Certifying the spin gap of a C₁₀H₁₀ hydrocarbon with one pentagon in the Hubbard model

The molecule is C₁₀H₁₀, with the SMILES C=CC1=CC(=C)C=C1C=C. Its 10 carbons, numbered in that order, have one π orbital each, and the 10 bonds are 1–2–3–4–5–6, 7–8–9–10, 3–8 and 5–7. The Hamiltonian is H = −Σ tᵢⱼhᵢⱼ + U Σ nᵢ↑nᵢ↓, where hᵢⱼ = Σσ (c†ᵢσ cⱼσ + h.c.) hops along a bond. The hopping tᵢⱼ is 0.9 on 2–3, 3–8, 4–5, 5–7 and 8–9, and 1.1 on the other bonds, with U = 4.

For 10 π electrons in this finite lattice model, E(S) is the lowest energy with total spin S. Which spin lies lowest, and by how much?

Bounds are rounded outwards (lower ones down, upper ones up). Gaps and percentages come from the rounded numbers.

The Hückel levels are −2.270, −1.426, −1.413, −0.689, −0.591, 0.332, 0.856, 1.274, 1.880 and 2.047, so 10 free electrons close a shell below a gap of 0.923. Atom by atom, the frontier orbitals are (0.33, 0.18, −0.28, −0.53, 0, 0, 0.53, 0.28, −0.18, −0.33) at −0.591 and (0.24, −0.07, −0.27, 0.36, 0.20, −0.65, 0.36, −0.27, −0.07, 0.24) at 0.332. The odd ring on atoms 3, 4, 5, 7 and 8 puts the graph outside Lieb's theorem. The table has the first four of the six possible spins.

S | multiplets | free electrons | E(S) ≤ (Lanczos vector)
0 | 19,404 | −12.78 | −5.962
1 | 29,700 | −11.86 | −5.424
2 | 12,375 | −10.31 | −4.680
3 | 1,925 | −7.62 | −3.425

The trial states suggest Δ = E(1) − E(0) ≈ 0.538, but a positive lower bound on Δ needs a lower bound on E(1) above −5.962. We minimize ⟨H⟩ over moments for which ⟨A†B⟩ is a positive semidefinite matrix, and verify the dual solution in interval arithmetic. The sector enters as ⟨A†Z⟩ = 0 for Z = Σnᵢ − 10 and the total Sᶻ − S and S⁺, which annihilate a multiplet's top state. Moments are averaged over the symmetry (1↔10, 2↔9, 3↔8, 4↔7). Rung 0 draws A and B from 1, cᵢσ, nᵢ, nᵢ↑nᵢ↓, cᵢ↑cᵢ↓ and the spins Sᵢ, and each later rung adds a family, all together with adjoints, spin-rotated images and i ↔ j.

rung | added | moments | seconds | E(0) ≥ | E(1) ≥ | Δ ≥ | Δ ≤
0 | – | 183 and 331 | 0.2 | −12.712 | −11.781 | −5.819 | 7.288
1 | nᵢ↓cᵢ↑ on the 10 atoms | 254 and 473 | 0.3 | −6.724 | −6.311 | −0.349 | 1.300
2 | Sᶻᵢcⱼ↑ + S⁻ᵢcⱼ↓ on the 10 bonds | 502 and 988 | 1.2 | −6.217 | −5.814 | 0.148 | 0.793
3 | Sᶻᵢcₖ↑ + S⁻ᵢcₖ↓ on the 13 pairs i, k two bonds apart | 1027 and 2166 | 9.7 | −6.082 | −5.708 | 0.254 | 0.658
4 | c†ⱼ↓cᵢ↑cᵢ↓ on the 10 bonds | 1553 and 3265 | 23 | −6.077 | −5.691 | 0.271 | 0.653
5 | c†ᵢσ cⱼσ′ and cᵢσ cⱼσ′ on the 10 bonds | 1766 and 3842 | 33 | −6.069 | −5.672 | 0.290 | 0.645

Rung 2 is the first to prove Δ > 0, and the last bracket is 66% as wide as the expected gap. For the other spins, rung 1 without the condition on S⁺ gives E(S) ≥ −5.399 for all S ≥ 2. So the ground state is a singlet, and these bounds put every other spin at least 0.290 higher. The differences of each rung's two lower bounds, 0.413, 0.403, 0.374, 0.386 and 0.397 from rung 1 on, are only estimates. At rung 3, a rotation-invariant mixture with only ⟨S²⟩ ≥ 2 has 1027 moments and gives E(1) ≥ −6.069, a loss of 0.361. Keeping Sᶻ = 1 but dropping the condition on S⁺ gives −5.711, a loss of 0.003.

Some uncertified moments at rung 5, beside the symmetry-averaged trial states', are:

moment | S = 0, optimum | S = 0, trial | S = 1, optimum | S = 1, trial
⟨Sᶻ₁⟩ | 0.000 | 0.000 | 0.118 | 0.083
⟨Sᶻ₂⟩ | 0.000 | 0.000 | 0.009 | −0.001
⟨Sᶻ₃⟩ | 0.000 | 0.000 | 0.064 | 0.045
⟨Sᶻ₄⟩ | 0.000 | 0.000 | 0.196 | 0.309
⟨Sᶻ₅⟩ | 0.000 | 0.000 | −0.035 | −0.135
⟨Sᶻ₆⟩ | 0.000 | 0.000 | 0.262 | 0.263
⟨h₁₂⟩ | 1.393 | 1.421 | 1.239 | 1.305
⟨h₂₃⟩ | 0.610 | 0.548 | 0.755 | 0.676
⟨h₃₄⟩ | 1.288 | 1.343 | 0.934 | 0.756
⟨h₃₈⟩ | 0.561 | 0.496 | 0.755 | 0.927
⟨h₄₅⟩ | 0.593 | 0.519 | 0.751 | 0.684
⟨h₅₆⟩ | 1.318 | 1.383 | 1.049 | 1.204
electrons per orbital at −0.689 | 1.665 | 1.669 | 1.494 | 1.586
electrons per orbital at −0.591 | 1.627 | 1.673 | 1.289 | 1.150
electrons per orbital at 0.332 | 0.439 | 0.397 | 0.817 | 0.882
electrons per orbital at 0.856 | 0.283 | 0.288 | 0.402 | 0.388

For other values of U the first rungs give these lower bounds on Δ.

U | E(0) ≤ | E(1) ≤ | difference | rung 1 | rung 2 | rung 3
1 | −10.477 | −9.681 | 0.796 | 0.556 | 0.687 | 0.722
2 | −8.597 | −7.896 | 0.701 | 0.151 | 0.452 | 0.516
8 | −3.445 | −3.116 | 0.329 | −0.510 | −0.009 | 0.113
16 | −1.802 | −1.627 | 0.175 | −0.347 | −0.017 | 0.067